Classical Heisenberg spins on the triangular lattice, with J₁, J₂, J₃ and J₄

The infinite triangular lattice consists of the integer points (x, y), with metric R² = x² + xy + y². Each site has a classical unit vector S in three dimensions, and H = Σ J Sᵢ·Sⱼ, counting each pair once, with couplings labelled by symmetry class.

class | R² | example | pairs per site
1 | 1 | (0,0) to (1,0) | 3
2 | 3 | (0,0) to (1,1) | 3
3 | 4 | (0,0) to (2,0) | 3
4 | 7 | (0,0) to (2,1) | 6

Bound the ground-state energy per site, E₀, for (J₁, J₂, J₃, J₄) = (−6, 1, 1, 1), (10, 3, 1, −1), (20, 18, 14, 7) and (10, 7, −2, 4).

Decimal bounds are rounded outwards (lower ones down, upper ones up). The field that saturates the spins is rounded up, and gaps come from the printed bounds.

The Luttinger–Tisza method relaxes |S| = 1 on every site to ⟨|S|²⟩ = 1 on average. The energy is then a quadratic form in Fourier modes, so E₀ ≥ min λ(k), where λ is Λ = ½ Σ J e^(ik·r), summed over the separations r. Here k·r = ux + vy.
Λ = J₁(cos u + cos(u−v) + cos v) + J₂(cos(2u−v) + cos(u+v) + cos(u−2v)) + J₃(cos 2u + cos(2u−2v) + cos 2v) + J₄(cos(3u−v) + cos(3u−2v) + cos(2u+v) + cos(2u−3v) + cos(u+2v) + cos(u−3v))

Symmetric points of the zone give:
k₁ = (0°, 0°): 3J₁ + 3J₂ + 3J₃ + 6J₄
k₂ = (180°, 0°): 3J₃ − J₁ − J₂ − 2J₄
k₃ = (−120°, 120°): (6J₂ − 3J₁ − 3J₃ − 6J₄)/2

For (−6, 1, 1, 1), in terms of each class's mean C = ⟨Sᵢ·Sⱼ⟩, the energy per site is E = −18C₁ + 3C₂ + 3C₃ + 6C₄ ≥ −30. A squared sum of the spins a, b, c, … of a cluster is never negative, and averaging it over the cluster's symmetry images constrains these means. Brackets give the classes of its pairs. Elaborate squares can do better than simple ones, but are listed only where they match the best bound from λ.
On the regular hexagon a (1,0), b (2,0), c (0,1), d (2,1), e (0,2), f (1,2) [ab, ac, bd, ce, df, ef in class 1; ad, ae, bc, bf, cf, de in 2; af, be, cd in 3], ⟨|a − b − c + d + e − f|²⟩ = 6 − 12C₁ + 12C₂ − 6C₃, so L₁ = 1 − 2C₁ + 2C₂ − C₃ ≥ 0.
On the centred triangle a (1,−1), b (−1,0), c (0,0), d (0,1) [ac, bc, cd in 1; ab, ad, bd in 2], L₂ = ⟨|a + b − 2c + d|²⟩ = 7 − 12C₁ + 6C₂ ≥ 0.
On a (2,−1), b (0,0), c (1,0), d (1,1), e (2,1), f (0,2) [ac, bc, cd, de, df in 1; ab, ad, bd, ce, cf, ef in 2; ae, bf in 3; af, be in 4], ⟨|a + b − c − d + e + f|²⟩ = 6 − 6C₁ − 4C₂ + 4C₃ + 4C₄, so L₃ = 3 − 3C₁ − 2C₂ + 2C₃ + 2C₄ ≥ 0.
On (3,0), (0,1), (1,3) [all pairs in class 4], ⟨|a + b + c|²⟩ = 3 + 6C₄, so L₄ = 1 + 2C₄ ≥ 0. So E + 83/6 = L₁ + (5/6)L₂ + 2L₃ + L₄ ≥ 0.
In floating point, λ = −6, 6, 15/2 at the symmetric points. A numerical search suggests the line k = (q, 0). Along it, with t = cos q, λ = 8t³ + 10t² − 14t − 10, which is least at t = 0.4534. The least found is −13.5462, at k = (63°, 0°). A grid of N steps along each reciprocal period misses at most B(2π/N)²/8, where B sums bounds on Λ's second derivatives in those phases. With B = 108, the grids N = 8, 64, 8192 (refined only where needed, in interval arithmetic) have the least λ = −12.0711, −13.5394, −13.5462, and so prove E₀ ≥ −20.4, −13.67, −13.5463.
Coplanar spins at azimuth k·r on the site at r, with k = (63°, 0°), all at polar angle 90° (as whenever none is given), have C = (0.6360, 0.1067, −0.0585, −0.3738) and E ≤ −13.5462. So −13.5463 ≤ E₀ ≤ −13.5462. Relative to the size of the upper bound, the gaps were 121% (bonds), 2.1% (squares) and 0.00074% (Luttinger–Tisza, all from the grid and rounding). The lower bound used only ⟨|S|²⟩ = 1, so it holds for every mode. The uniform mode has eigenvalue −6, so at magnetization M, E ≥ −13.5463 + 7.5463M², and a field h ≥ 15.10, which adds −hM, saturates the spins.

For (10, 3, 1, −1), E = 30C₁ + 9C₂ + 3C₃ − 6C₄ ≥ −48.
On a (0,−1), b (1,0), c (2,0), d (0,1), e (1,1) [bc, bd, be, ce, de in 1; ab, cd in 2; ad in 3; ac, ae in 4], L₅ = ⟨|b + c + d + e − a|²⟩ = 5 + 10C₁ − 2C₃ − 4C₄ ≥ 0.
On a (1,−1), b (0,0), c (1,0), d (2,0), e (0,1), f (1,1) [ab, ac, bc, be, cd, ce, cf, df, ef in 1; ad, ae, bf, de in 2; af, bd in 3], ⟨|a + b + c + d + e + f|²⟩ = 6 + 18C₁ + 8C₂ + 4C₃, so L₆ = 3 + 9C₁ + 4C₂ + 2C₃ ≥ 0.
On a (0,0), b (1,0), c (2,0), d (0,1), e (1,1), f (0,2) [ab, ad, bc, bd, be, ce, de, df, ef in 1; ae, bf, cd in 2; ac, af, cf in 3], ⟨|a + b + c + d + e + f|²⟩ = 6 + 18C₁ + 6C₂ + 6C₃, so L₇ = 1 + 3C₁ + C₂ + C₃ ≥ 0.
On a (1,0), b (3,0), c (0,1), d (0,2), e (2,2) [ac, cd in 1; ad, be in 2; ab, de in 3; ae, bc, bd, ce in 4], ⟨|a − b + 2c + d − e|²⟩ = 8 + 8C₁ + 4C₂ − 4C₃ − 12C₄, so L₈ = 2 + 2C₁ + C₂ − C₃ − 3C₄ ≥ 0. So E + 390/31 = (24/31)L₅ + (39/31)L₆ + 3L₇ + (30/31)L₈ ≥ 0.
Here λ = 36, −8, −9/2 at the symmetric points. A numerical search suggests the line k = (q, −q). Along it, with t = cos q, λ = −32t⁵ − 8t⁴ + 64t³ + 32t² − 10t − 10, which is least at t = 0.1167. The least found is −10.6317, at k = (83.3°, −83.3°). With B = 148, the grids N = 8, 64, 8192 have the least λ = −10, −10.6135, −10.63165, and so prove E₀ ≥ −21.5, −10.80, −10.6317.
Coplanar spins with k = (83.3°, −83.3°) have C = (−0.246478, 0.104227, −0.350989, 0.520398) and E ≤ −10.6316. So −10.6317 ≤ E₀ ≤ −10.6316. The gaps were 351% (bonds), 18% (squares) and 0.00094% (Luttinger–Tisza, all from the grid and rounding).

For (20, 18, 14, 7), E = 60C₁ + 54C₂ + 42C₃ + 42C₄ ≥ −198.
On the sites of L₁, ⟨|a + b + c + d + e + f|²⟩ = 6 + 12C₁ + 12C₂ + 6C₃, so L₉ = 1 + 2C₁ + 2C₂ + C₃ ≥ 0.
On a (2,−1), b (0,0), c (2,0), d (0,1), e (2,1), f (0,2) [ac, bd, ce, df in 1; ab, cd, ef in 2; ad, ae, bc, bf, cf, de in 3; af, be in 4], ⟨|a + b + c + d + e + f|²⟩ = 6 + 8C₁ + 6C₂ + 12C₃ + 4C₄, so L₁₀ = 3 + 4C₁ + 3C₂ + 6C₃ + 2C₄ ≥ 0.
On a (2,−1), b (0,0), c (2,0), d (−1,1), e (0,2), f (1,2) [ac, bd, ef in 1; ab, cf, de in 2; bc, be, ce in 3; ad, ae, af, bf, cd, df in 4], ⟨|a + b + c + d + e + f|²⟩ = 6 + 6C₁ + 6C₂ + 6C₃ + 12C₄, so L₁₁ = 1 + C₁ + C₂ + C₃ + 2C₄ ≥ 0. So E + 198/5 = (39/40)L₆ + (537/40)L₉ + (9/8)L₁₀ + (159/8)L₁₁ ≥ 0.
Here λ = 198, −10, −18 at the symmetric points. A numerical search suggests the line k = (q, 0). Along it, with t = cos q, λ = 56t³ + 120t² + 48t − 26, which is least at t = −0.2405. The least found is −31.3822, at k = (103.9°, 0°). With B = 912, the grids N = 8, 64, 8192 have the least λ = −26, −31.2129, −31.3822, and so prove E₀ ≥ −96.4, −32.32, −31.3823.
Coplanar spins with k = (103.9°, 0°) have C = (0.17318, −0.45501, −0.25639, −0.15319) and E ≤ −31.3821. So −31.3823 ≤ E₀ ≤ −31.3821. The gaps were 531% (bonds), 26% (squares) and 0.00064% (Luttinger–Tisza, all from the grid and rounding).

For (10, 7, −2, 4), E = 30C₁ + 21C₂ − 6C₃ + 24C₄ ≥ −81.
On the rectangle a (0,0), b (2,0), c (−1,2), d (1,2) [ac, bd in 2; ab, cd in 3; ad, bc in 4], ⟨|b + d − a − c|²⟩ = 4 + 4C₂ − 4C₃ − 4C₄, so L₁₂ = 1 + C₂ − C₃ − C₄ ≥ 0.
On a (−1,−1), b (0,0), c (1,0), d (0,1) [bc, bd, cd in 1; ab in 2; ac, ad in 4], ⟨|a + b + c + d|²⟩ = 4 + 6C₁ + 2C₂ + 4C₄, so L₁₃ = 2 + 3C₁ + C₂ + 2C₄ ≥ 0. So E + 31 = (15/4)L₁ + L₁₂ + (25/2)L₁₃ + (5/4)(1 − C₃) ≥ 0.
Here λ = 69, −31, −3 at the symmetric points. The least found is −31, at k₂.
Collinear spins with k = (180°, 0°) have C = (−1/3, −1/3, 1, −1/3) and E = −31. So E₀ = −31. The gaps were 161% (bonds) and 0 (squares).